A moment hierarchy for spins 3/2 on a 13-site fragment of the kagome lattice

All 13 sites have spin s = 3/2. H = Σ J Sᵢ·Sⱼ over 16 bonds:
J = 1 on 1–2, 1–3, 2–3, 3–5, 3–6, 4–5, 5–6, 6–7, 7–10, 8–9, 9–10, 9–11, 10–11, 11–12, 11–13, 12–13
It has 6.7×10⁷ states and 8 site symmetries. Enclose its ground-state energy E₀.

Bounds are rounded outwards (lower ones down, upper ones up). Gaps and percentages come from the printed bounds.

Luttinger–Tisza. As a matrix, J + diag(μ) ⪰ 0 for μ = 1 on {1,2,4,8,12,13} and 2 on {3,5,6,7,9,10,11}. Then H + ½Σ μSᵢ² is a sum of squares, and E₀ ≥ −½Σ μ s(s+1) = −½(6×1×3.75 + 7×2×3.75) ≥ −37.500. With s² instead, unentangled states have ⟨H⟩ ≥ −22.500.

Or split H into solvable pieces and their symmetry images, and add up the minima. S(A) sums the spins on the sites A:
  0.5 S(1,2,3)² ≥ 0.5×(1/2)×(3/2) = 0.375; likewise S(11,12,13)²
  0.5 S(3,5,6)² ≥ 0.5×(1/2)×(3/2) = 0.375; likewise S(9,10,11)²
  S₇·S(6,10) ≥ −(3/2)×(3 + 1) = −6
  S₄·S₅ ≥ −(3/2)×(3/2 + 1) = −3.75; likewise S₈·S₉
Subtract the squares' s(s+1) terms, 6×3.75 = 22.5. So E₀ ≥ 2×0.375 + 2×0.375 − 6 − 2×3.75 − 22.5 = −34.5. Luttinger–Tisza's optimum would make S₇·S(6,10) ≈ −7.5, below its minimum.

Matrix-product states of spin 1/2 keeping 10, 30 and 100 multiplets (2 s) certify E₀ ≤ −30.602, −30.611 and −30.611. From below, minimize ⟨H⟩ over moments that obey ⟨O†O⟩ ≥ 0 for O in a growing span of operators, and two commutator conditions that any ground state meets. Quadratics are Sᵢ·Sⱼ, Sᵢ×Sⱼ and the symmetric traceless tensors SᵢᵃSⱼᵇ (also with i = j). Gaps are relative to the best trial energy, −30.611:
  the identity and the 13 spins, which is Luttinger–Tisza with the best μ (31 moments, <0.1 s): E₀ ≥ −37.500, gap 23%
  + quadratics on the 16 bonds (236 moments, 0.1 s): E₀ ≥ −31.700, gap 3.6%
  + quadratics on 33 pairs within distance 2 (519 moments, 0.3 s): E₀ ≥ −31.502, gap 2.9%
  + quadratics on all 78 pairs (934 moments, 1 s): E₀ ≥ −31.351, gap 2.4%
  + ⟨[H, Sᵢ·Sⱼ×Sₖ]⟩ = 0 (934 moments, 1 s): E₀ ≥ −31.300, gap 2.3%
  + ⟨[O†, [H, O]]⟩ ≥ 0 (934 moments, 4 s): E₀ ≥ −31.236, gap 2.0%
  + Sᵢ(Sⱼ·Sₖ) and Sᵢ·Sⱼ×Sₖ on connected sites (2111 moments, 10 s): E₀ ≥ −30.852, gap 0.79%
So −2.3733 ≤ E₀/13 ≤ −2.3546. Entanglement gains at least −22.5 + 30.611 = 8.111, and the enclosure's width, 0.241, is 3.0% of that.

The quadratics gain 6.149 in reaching −31.351. That bound falls to −31.723 (6% of the gain lost) without Sᵢ·Sⱼ, falls to −35.590 (69% of the gain lost) without Sᵢ×Sⱼ and falls to −31.395 (under 1% of the gain lost) without the tensors.

Uncertified mean ⟨Sᵢ·Sⱼ⟩ in the last relaxation (trial state in brackets), for 28 of the 78 pairs:
  distance 1: −2.38 (−2.75) on 2 pairs like 1–2, −1.41 (−1.15) on 4 pairs like 1–3, −1.05 (−0.96) on 2 pairs like 3–5, −1.60 (−1.96) on 2 pairs like 3–6, −3.32 (−3.39) on 2 pairs like 4–5, −1.41 (−1.13) on 2 pairs like 5–6, −2.84 (−2.82) on 2 pairs like 6–7
  distance 2: 0.41 (0.38) on 4 pairs like 1–5
  distance 3: −0.49 (−0.47) on 4 pairs like 1–4
  distance 4: 0.33 (0.27) on 4 pairs like 1–10
The pieces' gap of 13% arises as the trial state's unrounded correlations give 0.5 S(1,2,3)² ≈ 0.58 against 0.375, 0.5 S(3,5,6)² ≈ 1.6 against 0.375, S₇·S(6,10) ≈ −5.63 against −6 and S₄·S₅ ≈ −3.39 against −3.75.

With ⟨H⟩ at most the trial energy, quadratics and commutators certify that in any ground state ⟨Sᵢ·Sⱼ⟩, averaged over the 2 pairs like 3–5, is in [−2.02, 0], out of [−3.75, 2.25]. Likewise S(S+1) ≤ 10.9, so the total spin is at most 5/2.